Certifying the spin gap of 1-phenylbutadiene in the Pariser–Parr–Pople model

The molecule is C₁₀H₁₀, with the SMILES C=CC=Cc1ccccc1. Its 10 carbons, numbered in that order, have one π orbital each, and the 10 bonds are 1–2–…–10 and 5–10. The Hamiltonian is H = −t Σ hᵢⱼ + U Σ nᵢ↑nᵢ↓ + Σ Vᵢⱼ(nᵢ − 1)(nⱼ − 1), where hᵢⱼ = Σσ (c†ᵢσ cⱼσ + h.c.) hops along a bond. Here t = 2.4 eV and U = 8 eV. The geometry is idealized as flat, with bonds of 1.4 Å, regular rings, radial bonds from the rings and 120° angles in the chains; 1–2–3–4, 2–3–4–5 and 3–4–5–10 are trans. The last sum has each pair of atoms once. At r Å apart, Vᵢⱼ is the screened form U/(2√(1 + 0.6117r²)) rounded to 0.01 eV, which at the shortest distances gives 2.70 eV at 1.40 Å, 1.87 eV at 2.42 Å and 1.66 eV at 2.80 Å.

For 10 π electrons in this finite lattice model, E(S) is the lowest energy with total spin S. Which spin lies lowest, and by how much?

Bounds are rounded outwards (lower ones down, upper ones up). Gaps and percentages come from the rounded numbers.

The Hückel levels are ±5.170, ±3.961, ±2.851, ±2.400 and ±1.137 eV, so 10 free electrons close a shell below a gap of 2.274 eV. Atom by atom, the frontier orbitals are (0.53, 0.25, −0.41, −0.45, 0.20, 0.27, −0.07, −0.30, −0.07, 0.27) at −1.137 eV and (0.53, −0.25, −0.41, 0.45, 0.20, −0.27, −0.07, 0.30, −0.07, −0.27) at 1.137 eV. Atoms 1, 3, 5, 7 and 9 form one sublattice, against five in the other, so Ovchinnikov's rule suggests S = 0. The table has the first four of the six possible spins.

S | multiplets | free electrons | E(S) ≤ (Lanczos vector)
0 | 19,404 | −31.04 | −19.746
1 | 29,700 | −28.76 | −18.215
2 | 12,375 | −23.96 | −15.097
3 | 1,925 | −18.26 | −11.059

The trial states suggest Δ = E(1) − E(0) ≈ 1.531 eV, but a positive lower bound on Δ needs a lower bound on E(1) above −19.746 eV. We minimize ⟨H⟩ over moments for which ⟨A†B⟩ is a positive semidefinite matrix, and verify the dual solution in interval arithmetic. The sector enters as ⟨A†Z⟩ = 0 for Z = Σnᵢ − 10 and the total Sᶻ − S and S⁺, which annihilate a multiplet's top state. Moments are averaged over particle–hole conjugation. Rung 0 draws A and B from 1, cᵢσ, nᵢ, nᵢ↑nᵢ↓, cᵢ↑cᵢ↓ and the spins Sᵢ, and each later rung adds a family, all together with adjoints, spin-rotated images and i ↔ j.

rung | added | moments | seconds | E(0) ≥ | E(1) ≥ | Δ ≥ | Δ ≤
0 | – | 215 and 380 | 0.3 | −31.038 | −28.764 | −9.018 | 12.823
1 | nᵢ↓cᵢ↑ on the 10 atoms | 280 and 515 | 0.4 | −21.831 | −20.439 | −0.693 | 3.616
2 | c†ᵢσ cⱼσ′ and cᵢσ cⱼσ′ on the 10 bonds | 597 and 1265 | 2.5 | −20.908 | −19.343 | 0.403 | 2.693
3 | Sᶻᵢcⱼ↑ + S⁻ᵢcⱼ↓ on the 10 bonds | 825 and 1721 | 4.9 | −20.310 | −18.899 | 0.847 | 2.095
4 | nᵢcⱼ↑ on the 10 bonds | 1189 and 2460 | 14 | −20.199 | −18.751 | 0.995 | 1.984
5 | c†ⱼ↓cᵢ↑cᵢ↓ on the 10 bonds | 1689 and 3471 | 30 | −20.091 | −18.655 | 1.091 | 1.876

Rung 2 is the first to prove Δ > 0, and the last bracket is 51% as wide as the expected gap. For the other spins, rung 1 without the condition on S⁺ gives E(S) ≥ −17.221 eV for all S ≥ 2. So the ground state is a singlet, as the sublattice count suggested, and these bounds put every other spin at least 1.091 eV higher. The differences of each rung's two lower bounds, 1.392, 1.565, 1.411, 1.448 and 1.436 eV from rung 1 on, are only estimates. At rung 3, a rotation-invariant mixture with only ⟨S²⟩ ≥ 2 has 825 moments and gives E(1) ≥ −20.291 eV, a loss of 1.392 eV. Keeping Sᶻ = 1 but dropping the condition on S⁺ gives −18.905 eV, a loss of 0.006 eV.

Some uncertified moments at rung 5, beside the trial states', are:

moment | S = 0, optimum | S = 0, trial | S = 1, optimum | S = 1, trial
⟨Sᶻ₁⟩ | 0.000 | 0.000 | 0.312 | 0.353
⟨Sᶻ₂⟩ | 0.000 | 0.000 | 0.032 | 0.019
⟨Sᶻ₃⟩ | 0.000 | 0.000 | 0.148 | 0.161
⟨Sᶻ₄⟩ | 0.000 | 0.000 | 0.215 | 0.263
⟨Sᶻ₅⟩ | 0.000 | 0.000 | 0.004 | −0.026
⟨Sᶻ₆⟩ | 0.000 | 0.000 | 0.099 | 0.101
⟨Sᶻ₇⟩ | 0.000 | 0.000 | −0.004 | −0.037
⟨Sᶻ₈⟩ | 0.000 | 0.000 | 0.099 | 0.103
⟨h₁₂⟩ | 1.534 | 1.585 | 1.020 | 0.968
⟨h₂₃⟩ | 0.888 | 0.824 | 1.278 | 1.360
⟨h₃₄⟩ | 1.435 | 1.491 | 0.822 | 0.683
⟨h₄₅⟩ | 0.829 | 0.749 | 1.071 | 1.071
⟨h₅₆⟩ | 1.123 | 1.152 | 0.984 | 0.994
⟨h₅,₁₀⟩ | 1.122 | 1.149 | 0.984 | 0.993
⟨h₆₇⟩ | 1.254 | 1.259 | 1.256 | 1.295
⟨h₇₈⟩ | 1.220 | 1.229 | 1.151 | 1.173
electrons per orbital at −2.400 | 1.891 | 1.908 | 1.846 | 1.893
electrons per orbital at −1.137 | 1.761 | 1.812 | 1.126 | 1.065
electrons per orbital at 1.137 | 0.239 | 0.188 | 0.874 | 0.935
electrons per orbital at 2.400 | 0.109 | 0.092 | 0.154 | 0.107

For the plain Hubbard model on the same graph, in units of t, the first rungs give these lower bounds on Δ.

model | E(0) ≤ | E(1) ≤ | difference | rung 1 | rung 2 | rung 3 | rung 4
Hubbard, U = 1t | −10.620 | −9.829 | 0.791 | 0.629 | 0.651 | 0.722 | 0.739
Hubbard, U = 2t | −8.688 | −8.029 | 0.659 | 0.212 | 0.287 | 0.479 | 0.510
Hubbard, U = 4t | −5.920 | −5.477 | 0.443 | −0.386 | −0.269 | 0.107 | 0.138